Exactly solvable pieces for the SU(4) Heisenberg model on an eight-coordinated hexagonal net, J = (1/4, 1, 1/2)

SU(4) spins, each with four colours, sit on an infinite eight-coordinated hexagonal net. Its 3D cell has six sites (A1 to A6), and A6(0,1,0) is A6 shifted by (0,1,0) cells. Each cell's 24 bonds form three symmetry classes:
class 1, J₁ = 1/4: A1–A5, A1–A6(0,1,0), A2–A4(−1,−1,0), A2–A6, A3–A4, A3–A5(1,0,1) (making chains)
class 2, J₂ = 1: A1–A4, A1–A4(0,0,−1), A2–A5, A2–A5(0,0,1), A3–A6, A3–A6(0,0,1) (making chains)
class 3, J₃ = 1/2: A1–A2, A1–A2(1,1,0), A1–A3(0,0,−1), A1–A3(0,1,−1), A2–A3, A2–A3(−1,0,0), A4–A5(0,0,1), A4–A5(1,1,1), A4–A6, A4–A6(0,1,0), A5–A6, A5–A6(−1,0,0) (making separate nets)
H = Σ J Pᵢⱼ counts each bond once, and Pᵢⱼ swaps two sites' colours. Bound the ground-state energy per site, e.

Decimal bounds are rounded outwards (lower ones down, upper ones up). Gaps and percentages come from the printed numbers.

Let pₖ be the mean of ⟨P⟩ over class k. The classes have 1, 1 and 2 bonds per site, so e = (1/4)p₁ + p₂ + p₃. An operator inequality on a small piece, averaged over its symmetry copies, constrains p₁, p₂ and p₃ in any state. Minimizing e under such constraints gives a lower bound. A piece's sites are numbered as listed. The sum C of all swaps within a set equals Σ (column − row) over the boxes of its Young diagram, which has at most four rows, and subsets' diagrams combine by the Littlewood–Richardson rule. Diagrams are given by row lengths, in the order of the C terms.

Single bonds allow −1 ≤ p₁, p₂, p₃ ≤ 1, so e ≥ −9/4, with the optimum p = (−1, −1, −1).

Stars.
(a) On the six-arm star {A1, A2, A4, A3(0,0,−1), A4(0,0,−1), A2(1,1,0), A3(0,1,−1)}, P₁₂+P₁₃+P₁₄+P₁₅+P₁₆+P₁₇ = C(1…7) − C(2…7) has minimum −3, at [2³,1] [2³] (C = −6, −3), [3,2,1,1] [3,2,1] (C = −3, 0) and [4,1³] [4,1,1] (C = 0, 3), and next −2. Its bonds 1–3, 1–5 (class 2) and 1–2, 1–4, 1–6, 1–7 (class 3) give 2p₂ + 4p₃ ≥ −3, which the last optimum's −6 violates.
(b) On the eight-arm star {A1, A2, A4, A5, A3(0,0,−1), A4(0,0,−1), A6(0,1,0), A2(1,1,0), A3(0,1,−1)}, P₁₂+P₁₃+P₁₄+P₁₅+P₁₆+P₁₇+P₁₈+P₁₉ = C(1…9) − C(2…9) has minimum −3, at [3,3,2,1] [3,3,2] (C = −3, 0), [4,2,2,1] [4,2,2] (C = −1, 2), [4,3,1,1] [4,3,1] (C = 1, 4) and others, and next −2. Its bonds 1–4, 1–7 (class 1), 1–3, 1–6 (class 2) and 1–2, 1–5, 1–8, 1–9 (class 3) give 2p₁ + 2p₂ + 4p₃ ≥ −3, which the last optimum's −8 violates.
By p₂ ≥ −1, (a) and (b), e = (1/2)p₂ + (1/8)(2p₂ + 4p₃) + (1/8)(2p₁ + 2p₂ + 4p₃) ≥ −1/2 − 3/8 − 3/8 = −5/4, now at p = (0, −1, −1/4).

Simplices gain nothing, as p = (0, −1, −1/4) still satisfies the one inequality kept for these pieces: p₁ + p₂ + p₃ ≥ −3, from equal weights on the triangle {A1, A2, A5}.

Complete multipartite pieces.
(c) On the complete bipartite graph of 2 + 3 sites {A1, A6, A2, A4, A3(0,0,−1)}, P₁₃+P₁₄+P₁₅+P₂₃+P₂₄+P₂₅ = C(1…5) − C(3…5) − C(1,2) has minimum −4, at [2,1³] [2,1] [1,1] (C = −5, 0, −1), and next −3, for example at [2,1³] [1³] [2] (C = −5, −3, 1). Its bonds 2–3 (class 1), 1–4, 2–5 (class 2) and 1–3, 1–5, 2–4 (class 3) give p₁ + 2p₂ + 3p₃ ≥ −4, which the last optimum's −11/4 satisfies.
They gain nothing, as p = (0, −1, −1/4) still satisfies all 5 inequalities kept for these pieces. The others aren't listed here.

Pieces with weighted inner bonds gain nothing, as p = (0, −1, −1/4) still satisfies all 59 inequalities kept for these pieces, which aren't listed here.

Trial states give upper bounds.
A group of n sites, antisymmetrized in n colours, has P = −1 inside. Between groups of n and m sites with s colours in common, ⟨P⟩ = s/(nm).
Colour {A1, A4} with 1,2, {A2, A5(0,0,1)} with 3,4, {A3, A6(0,0,1)} with 1,2, {A5, A2(0,0,−1)} with 1,2, {A6, A3(0,0,−1)} with 3,4 and {A1(0,0,1), A4(0,0,1)} with 3,4, and repeat by (1,0,0), (0,1,0) and (0,0,2). Then p₁ = (6 × 0 + 6 × 1/2)/12 = 1/4, p₂ = (6 × (−1) + 6 × 0)/12 = −1/2 and p₃ = 0, so e ≤ −7/16 = −0.4375.
Colour {A1, A3(0,0,−1), A4(0,0,−1), A6(0,0,−1)} with 1,2,3,4, {A2, A5(0,0,1), A1(−1,−1,0), A4(−1,−1,0)} with 1,2,3,4 and {A2(0,1,0), A3(0,1,0), A5(0,1,0), A6(0,1,0)} with 1,2,3,4, and repeat by (1,2,0), (1,0,0) and (0,0,1). Then p₁ = (3 × (−1) + 9 × 1/4)/12 = −1/16, p₂ = (6 × (−1) + 6 × 1/4)/12 = −3/8 and p₃ = (6 × (−1) + 18 × 1/4)/24 = −1/16, so e ≤ −29/64 < −0.4531.
Random colours have e = 9/16, and the second state gains 65/64 on that.

Each row keeps the pieces above it, except in the last column. Gaps run from the exact fractions above to the −29/64 of the second state, relative to that gain.
pieces added | inequalities kept for these pieces (the strongest for each left side) | e ≥ | gap | e ≥ from these and single bonds
single bonds | 6 | −2.2500 | 177% | −2.2500
stars | 18 | −1.2500 | 78% | −1.2500
simplices | 1 | −1.2500 | 78% | −2.2500
complete multipartite pieces | 5 | −1.2500 | 78% | −1.7500
pieces with weighted inner bonds | 59 | −1.2500 | 78% | −2.2500
The last column also rests on:
  for complete multipartite pieces, e = (1/2)p₂ + (1/4)p₃ + (1/4)(p₁ + 2p₂ + 3p₃) ≥ −1/2 − 1/4 − 1 = −7/4
Of the inequalities kept in all rows together, 79 aren't printed above, as no bound in the table needs them.

So −1.2500 ≤ e ≤ −0.4531. The second state leaves slack 5/8 in p₂ ≥ −1, 2 in (a) and 15/8 in (b). Multiplied by 1/2, 1/8 and 1/8, that is 39.2%, 31.4% and 29.4% of the gap of 51/64. With e ≤ −29/64, single bonds and the lettered inequalities force p₂ ≤ 0.563; p₃ ≤ 0.797.

Varying J₃ alone also uses:
  4p₃ ≥ −3, from equal weights on the four-arm star {A1, A2, A3(0,0,−1), A2(1,1,0), A3(0,1,−1)}
  2p₁ + 2p₂ ≥ −3, from equal weights on the four-arm star {A1, A4, A5, A4(0,0,−1), A6(0,1,0)}
The bound is then a broken line:
J₃ | optimal p | e ≥
0 to 1/4 | (−1/2, −1, 0) | −9/8
1/4 to 1 | (0, −1, −1/4) | −1 − (1/2)J₃
1 to 2 | (0, 0, −3/4) | −(3/2)J₃